Twelve bosons on Haldane's sphere at 2l = 7 with V₀ repulsion

N = 12 bosons share the 8 orbitals of one Landau level on a sphere, a finite shell with l = 7/2. That is one flux quantum above the value 2l = (2/3) N − 2 of the Read–Rezayi ν = 3/2 state. With n_m the number of pairs of angular momentum 2l − m (m even), and Haldane's pseudopotentials V_m as coefficients,
H = n₀.
Bound the ground-state energy E.

Bounds are rounded outwards (lower ones down, upper ones up), and the certificate's constant down. Gaps come from the printed numbers, and the shares of the excess are rounded to sum to 100%.

The 4 numbers n_m ≥ 0 sum to 66. Spread evenly over the pair states they give 27.50, the mean energy of all 50,388 states. The occupations 30007002 of the L_z orbitals give E ≤ 16.74. An unrestricted condensate (40 ms) gives E ≤ 18.72. The best vector in 1,656 occupation states (40 ms) gives E ≤ 13.01. Gaps to the best upper bound are given as shares of the 14.49 gained below that mean.

Minimizing ⟨H⟩ over mean n_m, under conditions that every state obeys, bounds E from below. The rank-k density multipole has the square G_k = 12 + 2 Σ R_k(m) n_m ≥ 0, where the 6j symbol in R_k(m) = 8(−1)^m{7/2 7/2 7−m; 7/2 7/2 k} makes it a polynomial in x = (7 − m)(8 − m)/31.5 − 1: R₁ = x, R₂ = (63 x² + 2 x − 21)/40.
The G_k with k ≤ 1 leave the bound at the trivial 0.
With G₁ and G₂ alone, the minimum 10.89 has n₀ = 425/39, n₂ = 543/13 and n₆ = 40/3, where R₂ ≈ 0.467, −0.524, 0.810 and G₁ = G₂ = 0. Dually, with rounded multipliers, every V_m ≥ 0.2670 + 0.6731 R₁ + 0.4487 R₂, and Σ R_k n_m ≥ −6, so E ≥ 66·0.2670 − 6·1.1218 ≥ 10.89.
With G₁, …, G₃ alone, the minimum 10.97 has n₀ ≈ 10.979, n₂ = 538/13, n₄ = 7/11 and n₆ = 13, where R₃ ≈ 0.212, −0.013, 0.403, −0.619 and G₁ = G₂ = G₃ = 0. Dually, again with rounded multipliers, every V_m ≥ 0.2789 + 0.5966 R₁ + 0.4742 R₂ + 0.1683 R₃, so E ≥ 66·0.2789 − 6·1.2391 ≥ 10.97.
Each row gives the bound, and the multipole that its minimum violates most, both from unrounded n_m.
conditions | E ≥ | gap | worst multipole | time
G_k, k ≤ 1 | 0.00 | 90% | G₂ = −51 | <1 ms
G_k, k ≤ 2 | 10.89 | 15% | G₃ = −0.97 | <1 ms
G_k, k ≤ 3 | 10.97 | 14% | all ≥ 0 | <1 ms

A rounded certificate for the full linear program subtracts
0.298 G₁ + 0.237 G₂ + 0.084 G₃
from H, leaving the constant −7.4280 and pair energies ≥ 0.2784. So E ≥ 66·0.2784 − 7.4280 ≥ 10.94. The best trial state's excess of 2.07 over that sits, by unrounded values, in G₃ (60%) and G₂ (39%), with the other 1% in smaller terms. The unrounded certificate, which isn't printed, proves the stronger 10.97.

In all, 10.97 ≤ E ≤ 13.01, with the lower bound from the unrounded certificate.

The mean n_m at each optimum, and the structure factor from all the unrounded n_m (uncertified):
m | x | spread evenly | linear program | best trial
0 | 0.78 | 27.50 | 10.98 | 13.01
2 | −0.05 | 20.17 | 41.38 | 33.93
4 | −0.62 | 12.83 | 0.64 | 10.57
6 | −0.94 | 5.50 | 13.00 | 8.50
G_k/12 for k = 1, …, 7, linear program: 0, 0, 0, 4.95, 3.43, 1.19, 2.82.
Best trial: 0.00, 0.28, 1.22, 3.42, 3.00, 2.14, 2.57.

With the same H and other fluxes:
2l | E ≥ | E ≤
5 | 18.14 | 19.92
6 | 14.02 | 15.31
7 | 10.97 | 13.01
8 | 9.02 | 11.14
The cusp E(6) + E(8) − 2E(7) lies between −2.98 and 4.51, which leaves its sign open.